Density-matrix bounds for thionyl chloride (SOCl₂) as the S–Cl1 bond stretches, (6e, 6o)

The model geometry is Cs, with these bond lengths in Å: each S–Cl 2.12; S–O 1.45. Angles: Cl1–S–Cl2 97°, Cl1–S–O 108°. From there S–Cl1 is set to r = 1.8, 2.12, 2.5, 3.1 and 3.6 Å, the pieces moving rigidly. At each point H is the Coulomb Hamiltonian of 6 electrons in the 6 natural orbitals of a singlet CASSCF/cc-pVDZ solution, with 26 inner orbitals kept full. This finite model is defined by its integrals in double precision, and its lower bounds say nothing about the continuum.

Orbitals at 2.12 Å (main atomic weights; outer means beyond the valence shells):
1: σ(S–O); O 2p 66%, S 3p 29%
2: on O; O 2p 83%
3: π(S–O); O 2p 82%, S 3p 9%
4: mixed; S 3p 37%, Cl 3p 14%, non-valence 33%
5: partly outer
6: σ*(S–O); S 3p 41%, O 2p 22%, non-valence 19%

E(r) is H's lowest singlet eigenvalue, in millihartree (mEh) from −1391.314 hartree. The correlation energy will mean its depth below the restricted Hartree–Fock solution of H that is reached from Φ, the closed-shell determinant of these orbitals with most weight in that state. How do the lower bounds hold up along this path, and do MP2 or coupled cluster fall below them?

Energy bounds are rounded outwards (lower ones down, upper ones up), and MP2, CCSD and CCSD(T) energies towards E. The bounds' gaps, and the percentages that follow, come from the printed numbers.

⟨H⟩ is linear in the one- and two-electron density matrices (the moments), so its minimum under conditions that every state obeys is a lower bound, here certified in interval arithmetic. The minimizing moments are called the optimum. With annihilators a, occupations n = a†a and their total N, ⟨B†B⟩ ≥ 0 for any linear combination B of monomials aa (D), a†a† (Q) or a†a (G). For aaa (T1) or a†aa (T2), the three-electron terms cancel in ⟨B†B + BB†⟩ ≥ 0. The moments are spin-invariant, and obey the sum rules ⟨X(N − 6)⟩ = ⟨XS_z⟩ = 0 for X = 1 or a†a.

Full CI gives the trial state Ψ, which is numerically exact, so the gaps below are the lower bounds' own slack.
r | natural occupations | weight of Φ | correlation energy | E ≤
1.8 Å | 1.97 1.97 1.96 0.04 0.03 0.03 | 0.96 | 109 | −78.611
2.12 Å | 1.97 1.97 1.96 0.04 0.03 0.03 | 0.95 | 116 | −116.315
2.5 Å | 1.97 1.96 1.95 0.05 0.04 0.03 | 0.94 | 123 | −96.338
3.1 Å | 1.97 1.96 1.94 0.06 0.04 0.03 | 0.94 | 129 | −45.238
3.6 Å | 1.97 1.96 1.93 0.07 0.03 0.03 | 0.93 | 130 | −9.118

Lower bounds, with each gap as a share of the correlation energy:
r | DQ | DQG | DQG+T1 | DQG+T1+T2
1.8 Å | −660 (533%) | −81.14 (2.3%) | −80.67 (1.9%) | −79.014 (0.37%)
2.12 Å | −743 (540%) | −119.20 (2.5%) | −118.68 (2.0%) | −116.803 (0.42%)
2.5 Å | −760 (540%) | −99.74 (2.8%) | −99.11 (2.3%) | −96.917 (0.47%)
3.1 Å | −729 (530%) | −49.23 (3.1%) | −48.38 (2.4%) | −45.863 (0.48%)
3.6 Å | −696 (528%) | −13.41 (3.3%) | −12.39 (2.5%) | −9.751 (0.49%)
mean seconds | 0.04 | 0.1 | 0.2 | 1.2

Next is the DQG optimum, uncertified. An eigenvalue is the least value of a condition's mean square over B with coefficients of norm 1 (– if above −10⁻⁵).
r | DQG gap | largest difference from Ψ's occupations | T1 eigenvalue | T2 eigenvalue | gap closed by T1
1.8 Å | 2.529 | 0.0026 | −0.0028 | −0.0038 | 19%
2.12 Å | 2.885 | 0.0027 | −0.0030 | −0.0040 | 18%
2.5 Å | 3.402 | 0.0046 | −0.0027 | −0.0038 | 19%
3.1 Å | 3.992 | 0.0072 | −0.0029 | −0.0043 | 21%
3.6 Å | 4.292 | 0.0085 | −0.0031 | −0.0049 | 24%

At 2.12 Å, Ψ has the leading weights |222000⟩ 0.951, |211110⟩ 0.011, |121101⟩ 0.0086 (digits are occupations of that point's natural orbitals, in order). The DQG optimum violates T1, for example on orbitals 1 [σ(S–O)], 2 [on O], 5 [partly outer] and 6 [σ*(S–O)]. Take B₁ = a₆↓a₂↑a₁↑ and B₂ = a₅↑a₂↓a₂↑ (braces are anticommutators).
rounded mean of | Ψ | DQG
{B₁†, B₁} = n₁↑n₂↑n₆↓ + (1−n₁↑)(1−n₂↑)(1−n₆↓) = 1 − n₁↑ − n₂↑ − n₆↓ + n₁↑n₂↑ + n₁↑n₆↓ + n₂↑n₆↓ | 0.0071 | 0.0070
{B₂†, B₂} = n₂↑n₂↓n₅↑ + (1−n₂↑)(1−n₂↓)(1−n₅↑) | 0.0006 | −0.0001
{B₁†, B₂} = −[n₂↑ + (1−n₂↑)]a†₁↑a†₆↓a₅↑a₂↓ = −a†₁↑a†₆↓a₅↑a₂↓ | −0.0009 | −0.0027
The last column's −0.0001 for B₂ is already impossible, and the cross term makes it worse. For B = B₁ + 2B₂, ⟨B†B + BB†⟩ = 0.0070 − 4×0.0001 − 4×0.0027 = −0.0042, against 0.0059 in Ψ. Alone, this 2×2 block gives E ≥ −119.17, closing 1.0% of the gap.

That optimum also violates T2, for example on orbitals 1 [σ(S–O)], 2 [on O], 5 [partly outer] and 6 [σ*(S–O)]. Take B₁ = a†₆↓a₆↑a₂↓ and B₂ = a†₅↑a₆↑a₁↑.
rounded mean of | Ψ | DQG
{B₁†, B₁} = n₂↓n₆↑(1−n₆↓) + (1−n₂↓)(1−n₆↑)n₆↓ = n₆↓ + n₂↓n₆↑ − n₂↓n₆↓ − n₆↑n₆↓ | 0.0076 | 0.0071
{B₂†, B₂} = n₁↑(1−n₅↑)n₆↑ + (1−n₁↑)n₅↑(1−n₆↑) | 0.0013 | 0.0003
{B₁†, B₂} = −[n₆↑ + (1−n₆↑)]a†₂↓a†₅↑a₆↓a₁↑ = −a†₂↓a†₅↑a₆↓a₁↑ | −0.0009 | −0.0027
In the last column the cross term's size exceeds the Cauchy–Schwarz limit √(0.0071×0.0003) = 0.0015. For B = B₁ + 2B₂, ⟨B†B + BB†⟩ = 0.0071 + 4×0.0003 − 4×0.0027 = −0.0025, against 0.0092 in Ψ. Alone, this 2×2 block gains next to nothing.

At 3.6 Å, where the DQG gap is largest in mEh, Ψ has the leading weights |222000⟩ 0.935, |220200⟩ 0.021, |211110⟩ 0.012. The DQG optimum violates T1, for example on orbitals 1 [σ(S–O)], 2 [on O], 5 [partly outer] and 6 [σ*(S–O)]. Take B₁ = a₆↓a₂↑a₁↑ and B₂ = a₅↑a₂↓a₂↑.
rounded mean of | Ψ | DQG
{B₁†, B₁} = n₁↑n₂↑n₆↓ + (1−n₁↑)(1−n₂↑)(1−n₆↓) = 1 − n₁↑ − n₂↑ − n₆↓ + n₁↑n₂↑ + n₁↑n₆↓ + n₂↑n₆↓ | 0.0076 | 0.0066
{B₂†, B₂} = n₂↑n₂↓n₅↑ + (1−n₂↑)(1−n₂↓)(1−n₅↑) | 0.0008 | −0.0001
{B₁†, B₂} = −[n₂↑ + (1−n₂↑)]a†₁↑a†₆↓a₅↑a₂↓ = −a†₁↑a†₆↓a₅↑a₂↓ | −0.0009 | −0.0026
The last column's −0.0001 for B₂ is already impossible, and the cross term makes it worse. For B = B₁ + 2B₂, ⟨B†B + BB†⟩ = 0.0066 − 4×0.0001 − 4×0.0026 = −0.0042, against 0.0072 in Ψ. Alone, this 2×2 block gives E ≥ −13.38, closing 0.7% of the gap.

That optimum also violates T2, for example on orbitals 1 [σ(S–O)], 2 [on O], 5 [partly outer] and 6 [σ*(S–O)]. Take B₁ = a†₆↓a₆↑a₂↓ and B₂ = a†₅↑a₆↑a₁↑.
rounded mean of | Ψ | DQG
{B₁†, B₁} = n₂↓n₆↑(1−n₆↓) + (1−n₂↓)(1−n₆↑)n₆↓ = n₆↓ + n₂↓n₆↑ − n₂↓n₆↓ − n₆↑n₆↓ | 0.0082 | 0.0071
{B₂†, B₂} = n₁↑(1−n₅↑)n₆↑ + (1−n₁↑)n₅↑(1−n₆↑) | 0.0014 | −0.0002
{B₁†, B₂} = −[n₆↑ + (1−n₆↑)]a†₂↓a†₅↑a₆↓a₁↑ = −a†₂↓a†₅↑a₆↓a₁↑ | −0.0009 | −0.0026
The last column's −0.0002 for B₂ is already impossible, and the cross term makes it worse. For B = B₁ + 2B₂, ⟨B†B + BB†⟩ = 0.0071 − 4×0.0002 − 4×0.0026 = −0.0041, against 0.0102 in Ψ. Alone, this 2×2 block gives E ≥ −13.38, closing 0.7% of the gap.

MP2, CCSD (iterated from the CISD amplitudes) and CCSD(T) are floating-point values for the same H, on the restricted Hartree–Fock solution that Φ relaxes to. A value below a lower bound is marked with the first rung that shows it. Unmarked values lie above E.
r | HOMO–LUMO gap (hartree) | MP2 | CCSD | CCSD(T)
1.8 Å | 1.03 | −80.7 < DQG+T1 | −77.51 | −77.84
2.12 Å | 1.02 | −120.2 < DQG | −114.86 | −115.40
2.5 Å | 0.87 | −102.2 < DQG | −94.50 | −95.21
3.1 Å | 0.75 | −52.6 < DQG | −43.2 | −43.89
3.6 Å | 0.69 | −17.2 < DQG | −7.0 | −7.69
MP2 is below this H's exact energy at 1.8 Å, 2.12 Å, 2.5 Å, 3.1 Å and 3.6 Å, at 3.6 Å by at least −9.751 − (−17.2) = 7.449 mEh (5.7% of the correlation energy).

One point's lower bound and another's upper bound enclose E(3.6 Å) − E(2.12 Å), which the trial energies put at 107.197.
conditions | at least | at most | width over that
DQG | −13.41 − (−116.315) = 102.905 | −9.118 − (−119.20) = 110.082 | 6.7%
DQG+T1 | −12.39 − (−116.315) = 103.925 | −9.118 − (−118.68) = 109.562 | 5.3%
DQG+T1+T2 | −9.751 − (−116.315) = 106.564 | −9.118 − (−116.803) = 107.685 | 1.0%
DQG proves that 2.12 Å is the lowest of these points in this orbital space, whereas DQ cannot rule out 1.8 Å, 2.5 Å, 3.1 Å or 3.6 Å.